# Bounds from the two-particle reduced Hamiltonian: one B=N bond of the molecule BN=C

The molecule CH₄BN (SMILES BN=C). Bond lengths in Å: B–N 1.33. We keep 4 electrons in 4 localized RHF/6-31G orbitals, and freeze the other 18. Filled in the mean field: 1 = σ(B–N), 2 = π(B–N). Empty: 3 = π*(B–N), 4 = σ*(B–N).

H = Σ h_pq E_pq + ½ Σ (pq|rs) (E_pq E_rs − δ_qr E_ps), where E_pq = a†_p↑ a_q↑ + a†_p↓ a_q↓. It is defined by these rounded integrals, in units of 10 millihartree, with h_pq = h_qp and (pq|rs) = (qp|rs) = (rs|pq). Any others are zero.
h11 = −281, h22 = −212, h33 = −137, h44 = −129, h14 = 33, h23 = 25
(11|11) = 79, (11|22) = 58, (11|33) = 46, (11|44) = 63, (22|22) = 57, (22|33) = 40, (22|44) = 49, (33|33) = 46, (33|44) = 45, (44|44) = 57
(12|12) = 8, (13|13) = 2, (14|14) = 13, (23|23) = 9, (24|24) = 3, (34|34) = 4
(11|14) = −13, (11|23) = −8, (22|14) = −11, (22|23) = −11, (33|14) = 1, (33|23) = 2, (44|14) = −6, (44|23) = −3
(12|13) = −1, (12|24) = −2, (12|34) = 4, (13|24) = 2, (13|34) = 1, (14|23) = 8

Proved bounds are rounded outwards, and the gaps between them come from the printed numbers. Means, estimates and other approximate numbers below are rounded one at a time, so a list of them can miss its exact total in the last digit, and one that shows as zero may just be small. The bounds and gains that are used to compare choices come from unrounded coefficients, so a proof with rounded ones can differ from them. Choices that are combined are tuned again together, so their gains do not simply add.

The aim is to bound the lowest energy E of 4 electrons from below, with a proof that diagonalizes only a two-particle matrix.

## A trial state

H is small enough to diagonalize numerically, so we use the ground state and its energy to choose a short trial state, allowing up to nine configurations and 36 determinants in all. For an upper bound, mix these configurations, where |2↑↓0⟩ means a†_1↑ a†_1↓ a†_2↑ a†_3↓ acting on the vacuum, and so on:
φ1 = |2200⟩
φ2 = |↑↑↓↓⟩ − 2|↑↓↑↓⟩ + |↑↓↓↑⟩ + |↓↑↑↓⟩ − 2|↓↑↓↑⟩ + |↓↓↑↑⟩
φ3 = |2020⟩
φ4 = |0202⟩
φ5 = |2↑↓0⟩ − |2↓↑0⟩
The determinant |2200⟩ has the energy −2·281 − 2·212 + 79 + 57 + 4·58 − 2·8 = −634. By the Slater–Condon rules, the lower triangle of ⟨φi|H + 634|φj⟩ is
φ1: 0
φ2: 48, 2256
φ3: 9, 24, 103
φ4: 13, 24, 0, 256
φ5: −2, 72, 24, 0, 98
Take ψ = 50 φ1 − φ2 − 5 φ3 − 2 φ4 + 3 φ5. Then ⟨ψ|H + 634|ψ⟩ = −6579 and ⟨ψ|ψ⟩ = 2559, so E ≤ −634 − 6579/2559 ≤ −636.57.

## Putting every pair in the lowest pair state

Each of N particles belongs to N − 1 pairs, so H is the sum over all pairs of M/(N − 1), where M = h(1) + h(2) + (N − 1) v(1, 2) is Coleman's reduced Hamiltonian for two particles, and v is the repulsion. If M's lowest eigenvalue is m, then M − m is a sum of projectors on pair states, each of which contributes the square of an operator that removes a pair. There are N(N − 1)/2 pairs, so E ≥ N m/2.

Write s12 for the singlet pair state of orbitals 1 and 2, t12 for their triplets, and so on. The diagonal of M is 2 h_pp + (N − 1)(pp|pp) for s_pp, and h_pp + h_qq + (N − 1)((pp|qq) ± (pq|pq)) for s_pq and t_pq. All eigenvalues below include the off-diagonal elements too, and were bounded in exact arithmetic.

With N = 4 electrons, the diagonal is
s11 −325, s12 −295, s13 −274, s14 −182, s22 −253, s23 −202, s24 −185, s33 −136, s34 −119, s44 −87
t12 −343, t13 −286, t14 −260, t23 −256, t24 −203, t34 −143
Its lowest singlet and triplet eigenvalues are at least −337.73 and −344.77, so E ≥ −2·344.77 = −689.54.

The same can be done with the 4 holes. The completely filled state has the energy −153. Holes repel each other as electrons do, and their one-particle matrix is minus the Fock matrix of that state, h′_pq = −h_pq − Σ_r (2 (pq|rr) − (pr|rq)):
h′11 = −109, h′22 = −119, h′33 = −156, h′44 = −222, h′14 = 5, h′23 = 5

With N = 4 holes, the diagonal is
s11 19, s12 −30, s13 −121, s14 −103, s22 −67, s23 −128, s24 −185, s33 −174, s34 −231, s44 −273
t12 −78, t13 −133, t14 −181, t23 −182, t24 −203, t34 −255
Its lowest singlet and triplet eigenvalues are at least −280.26 and −257.27, so E ≥ −153 − 2·280.26 = −713.52.

Electrons do better, so go on with electrons. The bound is still about 53.0 below the upper bound.

## Limits on how the pairs can be distributed

From now on let s12 and t12 also stand for the mean numbers of electron pairs in those states, and n1 for the mean number of electrons in orbital 1. Counting pairs gives 3 n1 = 2 s11 + Σ_q (s1q + t1q), over q ≠ 1. The bound lets all 6 pairs sit in one state, which fermions can't do. None of these quantities can be negative:
- 3 − Σ s, summed over all singlet states, which is half the excess of the total spin squared over its least value.
- 1 − n_p + s_pp, 2 − n_p − n_q + 2 s_pq and 6 − 3 n_p − 3 n_q + 2 t_pq, from squaring the operators that add a pair of electrons (the Q condition).
- n_p − 2 s_pp, n_p + s_pq − t_pq and 3 n_p − 3 s_pq − t_pq, from squaring the operators that flip a spin in p, or move a particle from p to q without or with a spin matrix (the G condition).
Subtracting any positive multiples of them from H only lowers it, and changes only the diagonal of M and a constant. Subtracting x s_pq or x t_pq lowers that element by 3x, and subtracting x n_p lowers each element by x for each of its particles in p.

Optimizing all 45 quantities together shows that they could raise the bound to about −656.24 (computed, not proved), and we look for a short proof that comes close to that. We add a few quantities at a time, and stop when the rest would close little of the gap to the upper bound.

## Round 1

The bound so far would be reached by about these numbers of pairs, after sharing out any under 0.1 among the rest:
t12 = 6
They imply n ≈ (2.00, 2.00, 0.00, 0.00), against (1.99, 1.97, 0.03, 0.01) in ψ. By itself a quantity can help only if it is negative for these numbers, and it can be used most heavily if it is nearly zero in ψ. Each table has a selection of the quantities not yet subtracted. Of those that are clearly negative, it has up to seven that are most negative compared with their effect on M, and any with Σ s. Of those that are clearly positive, it has the one that is smallest in ψ. The last column is what each quantity would add alone, with the best multiples (computed, not proved).

| quantity | for these numbers | in ψ | gain |
| --- | --- | --- | --- |
| 3 − Σ s | 3.00 | 0.00 | 0.0 |
| 1 − n1 + s11 | −1.00 | 0.00 | 3.6 |
| 1 − n2 + s22 | −1.00 | 0.01 | 6.5 |
| 2 − n1 − n2 + 2 s12 | −2.00 | 0.01 | 14.6 |
| n1 + s12 − t12 | −4.00 | 0.03 | 7.3 |
| n2 + s12 − t12 | −4.00 | 0.01 | 13.2 |

Optimizing these together, and leaving out those that add little, leads us to subtract
16.6(3 − Σ s) + 18.9(1 − n2 + s22) + 15.9(n2 + s12 − t12)

This leaves the constant 68.7 to pay, and the diagonal of M becomes
s11 −275.2, s12 −289.9, s13 −224.2, s14 −132.2, s22 −253.9, s23 −149.2, s24 −132.2, s33 −86.2, s34 −69.2, s44 −37.2
t12 −292.3, t13 −286, t14 −260, t23 −253, t24 −200, t34 −143
Its lowest singlet and triplet eigenvalues are at least −294.84 and −294.73, so E ≥ −2·294.84 − 68.7 = −658.38.

## Where the slack is

As we saw, all the quantities together give about −656.24. They only change the diagonal of M. The full D, Q and G conditions, whose squares also mix different orbitals, would give about −636.79 with the same limit on the spin (both computed, not proved).

The lower bound is at most 21.81 below the upper bound. Evaluating each nonnegative part in ψ shows where that slack lies.

| part | slack |
| --- | --- |
| 16.6(3 − Σ s) | 0.00 |
| 18.9(1 − n2 + s22) | 0.18 |
| 15.9(n2 + s12 − t12) | 0.16 |
| the pairs above the lowest eigenvalue of M | 21.46 |
| rounding of the total and of the rows above | 0.01 |

## Result

So −658.38 ≤ E ≤ −636.57 is proved for this Hamiltonian. The window is 21.81 wide (about 218 millihartree). Diagonalizing in floating point gives E ≈ −636.74, which isn't part of the proof.

# The same method for 4 electrons in 4 orbitals of the molecule BN=C with its B–N bond stretched to 2.65 Å

The molecule CH₄BN (SMILES BN=C), with its B–N bond stretched from 1.33 to 2.65 Å. We keep 4 electrons in 4 localized RHF/6-31G orbitals, and freeze the other 18. Filled in the mean field: 1 = sp(N), 2 = p(N). Empty: 3 = p(B), 4 = σ*(B–N).

H = Σ h_pq E_pq + ½ Σ (pq|rs) (E_pq E_rs − δ_qr E_ps), where E_pq = a†_p↑ a_q↑ + a†_p↓ a_q↓. It is defined by these rounded integrals, in units of 10 millihartree, with h_pq = h_qp and (pq|rs) = (qp|rs) = (rs|pq). Any others are zero.
h11 = −225, h22 = −187, h33 = −91, h44 = −113, h14 = 33, h23 = 24
(11|11) = 66, (11|22) = 54, (11|33) = 26, (11|44) = 36, (22|22) = 57, (22|33) = 23, (22|44) = 28, (33|33) = 45, (33|44) = 41, (44|44) = 48
(12|12) = 8, (13|13) = 1, (14|14) = 7, (23|23) = 4, (24|24) = 1, (34|34) = 3
(11|14) = −13, (11|23) = −8, (22|14) = −11, (22|23) = −10, (33|14) = 5, (33|23) = 5, (44|14) = 4, (44|23) = 3
(12|13) = −2, (12|24) = −2, (12|34) = 1, (13|24) = 1, (13|34) = 1, (14|23) = 4

The aim is to bound the lowest energy E of 4 electrons from below, with a proof that diagonalizes only a two-particle matrix.

## A trial state

H is small enough to diagonalize numerically, so we use the ground state and its energy to choose a short trial state, allowing up to nine configurations and 36 determinants in all. For an upper bound, mix these configurations, where |2↑↓0⟩ means a†_1↑ a†_1↓ a†_2↑ a†_3↓ acting on the vacuum, and so on:
φ1 = |2200⟩
φ2 = |↑↑↓↓⟩ − |↑↓↑↓⟩ − |↓↑↓↑⟩ + |↓↓↑↑⟩
φ3 = |0202⟩
φ4 = |2020⟩
φ5 = |2↑↓0⟩ − |2↓↑0⟩
φ6 = |↑02↓⟩ − |↓02↑⟩
φ7 = |0↑↓2⟩ − |0↓↑2⟩
The determinant |2200⟩ has the energy −2·225 − 2·187 + 66 + 57 + 4·54 − 2·8 = −501. By the Slater–Condon rules, the lower triangle of ⟨φi|H + 501|φj⟩ is
φ1: 0
φ2: 14, 390
φ3: 7, 14, 116
φ4: 4, 14, 0, 82
φ5: 0, 58, 0, 30, 34
φ6: 0, 100, 0, 58, 14, 398
φ7: 0, 126, 40, 0, 14, 14, 412
Take ψ = 50 φ1 − 3 φ2 − 3 φ3 − 6 φ4 + 9 φ5 + φ6 + φ7. Then ⟨ψ|H + 501|ψ⟩ = −5006 and ⟨ψ|ψ⟩ = 2747, so E ≤ −501 − 5006/2747 ≤ −502.82.

## Putting every pair in the lowest pair state

All eigenvalues below include the off-diagonal elements too, and were bounded in exact arithmetic.

With N = 4 electrons, the diagonal is
s11 −252, s12 −226, s13 −235, s14 −209, s22 −203, s23 −197, s24 −213, s33 −47, s34 −72, s44 −82
t12 −274, t13 −241, t14 −251, t23 −221, t24 −219, t34 −90
Its lowest singlet and triplet eigenvalues are at least −267.51 and −275.42, so E ≥ −2·275.42 = −550.84.

The same can be done with the 4 holes. The completely filled state has the energy −232. Holes repel each other as electrons do, and their one-particle matrix is minus the Fock matrix of that state, h′_pq = −h_pq − Σ_r (2 (pq|rr) − (pr|rq)):
h′11 = −57, h′22 = −67, h′33 = −126, h′44 = −134, h′14 = −13, h′23 = −11

With N = 4 holes, the diagonal is
s11 84, s12 62, s13 −102, s14 −62, s22 37, s23 −112, s24 −114, s33 −117, s34 −128, s44 −124
t12 14, t13 −108, t14 −104, t23 −136, t24 −120, t34 −146
Its lowest singlet and triplet eigenvalues are at least −137.45 and −146.52, so E ≥ −232 − 2·146.52 = −525.04.

Holes do better, so go on with holes. The bound is still about 22.2 below the upper bound.

## Limits on how the pairs can be distributed

From now on let s12 and t12 also stand for the mean numbers of hole pairs in those states, and n1 for the mean number of holes in orbital 1. Counting pairs gives 3 n1 = 2 s11 + Σ_q (s1q + t1q), over q ≠ 1. None of these quantities can be negative:
- 3 − Σ s, summed over all singlet states, which is half the excess of the total spin squared over its least value.
- 1 − n_p + s_pp, 2 − n_p − n_q + 2 s_pq and 6 − 3 n_p − 3 n_q + 2 t_pq, from squaring the operators that add a pair of holes (the D condition).
- n_p − 2 s_pp, n_p + s_pq − t_pq and 3 n_p − 3 s_pq − t_pq, from squaring the operators that flip a spin in p, or move a particle from p to q without or with a spin matrix (the G condition).
Subtracting x s_pq or x t_pq lowers that element by 3x, and subtracting x n_p lowers each element by x for each of its particles in p.

Optimizing all 45 quantities together shows that they could raise the bound to about −510.81 (computed, not proved), and we look for a short proof that comes close to that.

## Round 1

The bound so far would be reached by about these numbers of pairs, after sharing out any under 0.1 among the rest:
t34 = 6
They imply n ≈ (0.00, 0.00, 2.00, 2.00), against (0.02, 0.10, 1.90, 1.98) in ψ. The last column is what each quantity would add alone, with the best multiples (computed, not proved).

| quantity | for these numbers | in ψ | gain |
| --- | --- | --- | --- |
| 3 − Σ s | 3.00 | 0.00 | 0.0 |
| 1 − n3 + s33 | −1.00 | 0.01 | 8.5 |
| 1 − n4 + s44 | −1.00 | 0.00 | 7.3 |
| 2 − n3 − n4 + 2 s34 | −2.00 | 0.01 | 5.1 |
| n3 + s34 − t34 | −4.00 | 0.01 | 10.1 |
| n4 + s34 − t34 | −4.00 | 0.09 | 10.2 |

Optimizing these together, and leaving out those that add little, leads us to subtract
3.2(1 − n3 + s33) + 2.5(n4 + s34 − t34)

This leaves the constant 3.2 to pay, and the diagonal of M becomes
s11 84, s12 62, s13 −98.8, s14 −64.5, s22 37, s23 −108.8, s24 −116.5, s33 −120.2, s34 −134.8, s44 −129
t12 14, t13 −104.8, t14 −106.5, t23 −132.8, t24 −122.5, t34 −137.8
Its lowest singlet and triplet eigenvalues are at least −138.35 and −138.37, so E ≥ −232 − 2·138.37 − 3.2 = −511.94.

## Where the slack is

As we saw, all the quantities together give about −510.81. They only change the diagonal of M. The full D, Q and G conditions, whose squares also mix different orbitals, would give about −502.95 with the same limit on the spin (both computed, not proved).

The lower bound is at most 9.12 below the upper bound.

| part | slack |
| --- | --- |
| 3.2(1 − n3 + s33) | 0.04 |
| 2.5(n4 + s34 − t34) | 0.23 |
| the pairs above the lowest eigenvalue of M | 8.84 |
| rounding of the total and of the rows above | 0.01 |

## Result

So −511.94 ≤ E ≤ −502.82 is proved for this Hamiltonian. The window is 9.12 wide (about 91 millihartree). Diagonalizing in floating point gives E ≈ −502.94, which isn't part of the proof.

# The same method for 4 electrons in 4 orbitals of the molecule BN=C with its B–N bond stretched to 3.25 Å

The molecule CH₄BN (SMILES BN=C), with its B–N bond stretched from 1.33 to 3.25 Å. We keep 4 electrons in 4 localized RHF/6-31G orbitals, and freeze the other 18. Filled in the mean field: 1 = sp(N), 2 = π(B–N). Empty: 3 = π*(B–N), 4 = sp(B).

H = Σ h_pq E_pq + ½ Σ (pq|rs) (E_pq E_rs − δ_qr E_ps), where E_pq = a†_p↑ a_q↑ + a†_p↓ a_q↓. It is defined by these rounded integrals, in units of 10 millihartree, with h_pq = h_qp and (pq|rs) = (qp|rs) = (rs|pq). Any others are zero.
h11 = −223, h22 = −172, h33 = −91, h44 = −89, h14 = 19, h23 = 39
(11|11) = 71, (11|22) = 52, (11|33) = 25, (11|44) = 24, (22|22) = 50, (22|33) = 25, (22|44) = 22, (33|33) = 40, (33|44) = 39, (44|44) = 50
(12|12) = 7, (13|13) = 1, (14|14) = 2, (23|23) = 9, (24|24) = 1, (34|34) = 3
(11|14) = −9, (11|23) = −14, (22|14) = −6, (22|23) = −13, (33|14) = 2, (33|23) = 6, (44|14) = 3, (44|23) = 7
(12|13) = −3, (12|24) = −1, (12|34) = 1, (13|24) = 1, (14|23) = 4, (24|34) = 1

The aim is to bound the lowest energy E of 4 electrons from below, with a proof that diagonalizes only a two-particle matrix.

## A trial state

H is small enough to diagonalize numerically, so we use the ground state and its energy to choose a short trial state, allowing up to nine configurations and 36 determinants in all. For an upper bound, mix these configurations, where |2↑0↑⟩ means a†_1↑ a†_1↓ a†_2↑ a†_4↑ acting on the vacuum, and so on:
φ1 = |2↑0↑⟩
φ2 = |20↑↑⟩
φ3 = |↑↑02⟩
The determinant |2↑0↑⟩ has the energy −2·223 − 172 − 89 + 71 + 2·52 + 2·24 + 22 − 7 − 2 − 1 = −472. By the Slater–Condon rules, the lower triangle of ⟨φi|H + 472|φj⟩ is
φ1: 0
φ2: 20, 48
φ3: 7, 4, 83
Take ψ = 20 φ1 − 7 φ2 − φ3. Then ⟨ψ|H + 472|ψ⟩ = −3389 and ⟨ψ|ψ⟩ = 450, so E ≤ −472 − 3389/450 ≤ −479.53.

## Putting every pair in the lowest pair state

All eigenvalues below include the off-diagonal elements too, and were bounded in exact arithmetic.

With N = 4 electrons, the diagonal is
s11 −233, s12 −218, s13 −236, s14 −234, s22 −194, s23 −161, s24 −192, s33 −62, s34 −54, s44 −28
t12 −260, t13 −242, t14 −246, t23 −215, t24 −198, t34 −72
Its lowest singlet and triplet eigenvalues are at least −252.03 and −261.85, so E ≥ −2·261.85 = −523.7.

The same can be done with the 4 holes. The completely filled state has the energy −237. Holes repel each other as electrons do, and their one-particle matrix is minus the Fock matrix of that state, h′_pq = −h_pq − Σ_r (2 (pq|rr) − (pr|rq)):
h′11 = −40, h′22 = −59, h′33 = −114, h′44 = −125, h′14 = −6, h′23 = −20

With N = 4 holes, the diagonal is
s11 133, s12 78, s13 −76, s14 −87, s22 32, s23 −71, s24 −115, s33 −108, s34 −113, s44 −100
t12 36, t13 −82, t14 −99, t23 −125, t24 −121, t34 −131
Its lowest singlet and triplet eigenvalues are at least −125.7 and −131.87, so E ≥ −237 − 2·131.87 = −500.74.

Holes do better, so go on with holes. The bound is still about 21.2 below the upper bound.

## Limits on how the pairs can be distributed

From now on let s12 and t12 also stand for the mean numbers of hole pairs in those states, and n1 for the mean number of holes in orbital 1. Counting pairs gives 3 n1 = 2 s11 + Σ_q (s1q + t1q), over q ≠ 1. None of these quantities can be negative:
- 3 − Σ s, summed over all singlet states, which is half the excess of the total spin squared over its least value.
- 1 − n_p + s_pp, 2 − n_p − n_q + 2 s_pq and 6 − 3 n_p − 3 n_q + 2 t_pq, from squaring the operators that add a pair of holes (the D condition).
- n_p − 2 s_pp, n_p + s_pq − t_pq and 3 n_p − 3 s_pq − t_pq, from squaring the operators that flip a spin in p, or move a particle from p to q without or with a spin matrix (the G condition).
Subtracting x s_pq or x t_pq lowers that element by 3x, and subtracting x n_p lowers each element by x for each of its particles in p.

Optimizing all 45 quantities together shows that they could raise the bound to about −490.19 (computed, not proved), and we look for a short proof that comes close to that.

## Round 1

The bound so far would be reached by about these numbers of pairs, after sharing out any under 0.1 among the rest:
t24 = 0.1, t34 = 5.9
They imply n ≈ (0.00, 0.03, 1.97, 2.00), against (0.00, 1.11, 1.89, 1.00) in ψ. The last column is what each quantity would add alone, with the best multiples (computed, not proved).

| quantity | for these numbers | in ψ | gain |
| --- | --- | --- | --- |
| 1 − n2 + s22 | 0.97 | 0.00 | 0.0 |
| 1 − n3 + s33 | −0.97 | 0.00 | 4.9 |
| 1 − n4 + s44 | −1.00 | 0.00 | 6.1 |
| n2 + s24 − t24 | −0.07 | 0.11 | 0.1 |
| 2 − n3 − n4 + 2 s34 | −1.97 | 0.00 | 4.6 |
| n3 + s34 − t34 | −3.93 | 0.89 | 7.6 |
| n4 + s34 − t34 | −3.90 | 0.00 | 7.8 |

Optimizing these together, and leaving out those that add little, leads us to subtract
2.3(1 − n4 + s44) + 2.2(n4 + s34 − t34)

This leaves the constant 2.3 to pay, and the diagonal of M becomes
s11 133, s12 78, s13 −76, s14 −86.9, s22 32, s23 −71, s24 −114.9, s33 −108, s34 −119.5, s44 −106.7
t12 36, t13 −82, t14 −98.9, t23 −125, t24 −120.9, t34 −124.3
Its lowest singlet and triplet eigenvalues are at least −125.75 and −125.73, so E ≥ −237 − 2·125.75 − 2.3 = −490.8.

## Where the slack is

As we saw, all the quantities together give about −490.19. They only change the diagonal of M. The full D, Q and G conditions, whose squares also mix different orbitals, would give about −479.64 with the same limit on the spin (both computed, not proved).

The lower bound is at most 11.27 below the upper bound.

| part | slack |
| --- | --- |
| 2.3(1 − n4 + s44) | 0.01 |
| 2.2(n4 + s34 − t34) | 0.00 |
| the pairs above the lowest eigenvalue of M | 11.26 |

## Result

So −490.80 ≤ E ≤ −479.53 is proved for this Hamiltonian. The window is 11.27 wide (about 113 millihartree). Diagonalizing in floating point gives E ≈ −479.63, which isn't part of the proof.